An electron in a disc with a magnetic field: Temple and Lehmann bounds

In effective atomic units, H = ½(−i∇ + A)² acts in the 2D continuum region r < 10, with ψ = 0 at r = 10. The vector potential A_φ = 0.05r describes a uniform field B = 0.1. States go as e^(imφ). Enclose E, the lowest level with m = −2. Levels are counted within that sector.

Bounds, including intermediate ones, are rounded outwards (lower ones down, upper ones up). Gaps and percentages come from the printed numbers.

If E < ρ ≤ E₂, the second level, then (H − E)(H − ρ) ≥ 0. That gives Temple's E ≥ ⟨H⟩ − variance/(ρ − ⟨H⟩) whenever ⟨H⟩ < ρ. Here ½(m/r + A_φ)² = 2/r² − 0.1 + 0.00125r². Since −0.1 + 0.00125r² ≥ −0.1, and the second level without it is at least 0.3542, E₂ ≥ 0.2542. Rounding down, take ρ = 0.25.

Put r = 10x and write the radial function as r² f(x). On 0 < x < 1,
  Hf = [−x f″ − 5f′ − (20x − 25x³)f]/(200x).
The measure is x⁵ dx, and f needs f(1) = 0. The first three basis functions are
  f₁ = 1 − x²,  Hf₁ = −1/25 + (9/40)x² − (1/8)x⁴
  f₂ = x² − x⁴,  Hf₂ = −3/50 + (3/50)x² + (9/40)x⁴ − (1/8)x⁶
  f₃ = x⁴ − x⁶,  Hf₃ = −(4/25)x² + (1/5)x⁴ + (9/40)x⁶ − (1/8)x⁸
i, j | ⟨fᵢ, fⱼ⟩ | ⟨fᵢ, Hfⱼ⟩ | ⟨Hfᵢ, Hfⱼ⟩
1, 1 | 1/60 | 3/1600 | 853/1680000
1, 2 | 1/120 | 53/42000 | 7817/13440000
2, 2 | 1/210 | 17/16000 | 76313/100800000
1, 3 | 1/210 | 43/48000 | 1747/2880000
2, 3 | 1/336 | 431/504000 | 18971/22400000
3, 3 | 1/504 | 151/201600 | 276757/277200000

Alone, f₁ has ⟨H⟩ = 9/80 ≈ 0.1125 and variance 0.017808. Subtracting 0.017808/0.1375 ≈ 0.130 gives E ≥ −0.018.
The 2×2 secular equation 560000ε² − 316400ε + 22567 = 0 has roots 0.083734 and 0.48127 (rounded up), so E ≤ 0.083734. Lehmann's vector, which maximizes the Temple bound, is near
  f = 3f₁ − 2f₂ = 3 − 5x² + 2x⁴,
  Hf = (111/200)x² − (33/40)x⁴ + (1/4)x⁶,
with ⟨H⟩ = 201/2320 ≈ 0.086638 and variance 0.0014511. Subtracting 0.0014511/0.16336 ≈ 0.008883 gives E ≥ 0.07775.
The 3×3 secular equation ε³ − 1.63750ε² + 0.522417ε − 0.0320948 ≈ 0 has roots 0.080969, 0.32077 and 1.2358 (rounded up), so E ≤ 0.080969. Lehmann's vector is near
  f = 9f₁ − 11f₂ + 4f₃ = 9 − 20x² + 15x⁴ − 4x⁶,
  Hf = 3/10 + (29/40)x² − (14/5)x⁴ + (91/40)x⁶ − ½x⁸,
with ⟨H⟩ = 6413/78400 ≈ 0.08180 and variance 2.313e-4. Subtracting 2.313e-4/0.1682 ≈ 0.00138 gives E ≥ 0.08042.

More polynomials close the gap, which is given relative to Δ = E₂ − E ≈ 0.219:
functions | Ritz upper | Temple with Ritz's vector | Lehmann lower | gap/Δ | seconds
1 | 0.12 | −0.02 | −0.02 | 0.64 | 0.001
2 | 0.0838 | 0.0591 | 0.0777 | 0.028 | 0.002
3 | 0.08097 | 0.07809 | 0.08048 | 0.0022 | 0.003
4 | 0.080823 | 0.080665 | 0.080789 | 1.6e-4 | 0.004
6 | 0.080818195 | 0.080818108 | 0.080818176 | 8.7e-8 | 0.008

The lower bound that each floor gives, with three functions (the last is min Hψ/ψ for a polynomial with one node):
floor | ρ | Lehmann
potential's minimum | 0.2542 | 0.080516
local energy | 0.299 | 0.080796
At ρ = 0.25, raising the lower bound from 0.08048 to 0.080818176 closes 69% of the 3-function gap.

Local-energy bounds on the lowest level at five values of m:
m | lower | upper
1 | 0.16217 | 0.16218
0 | 0.05274 | 0.05275
−1 | 0.06217 | 0.06218
−2 | 0.08081 | 0.08082
−3 | 0.10990 | 0.10991
So E lies above the lowest levels of m = 0 and −1, and below every level of m = 1 and −3.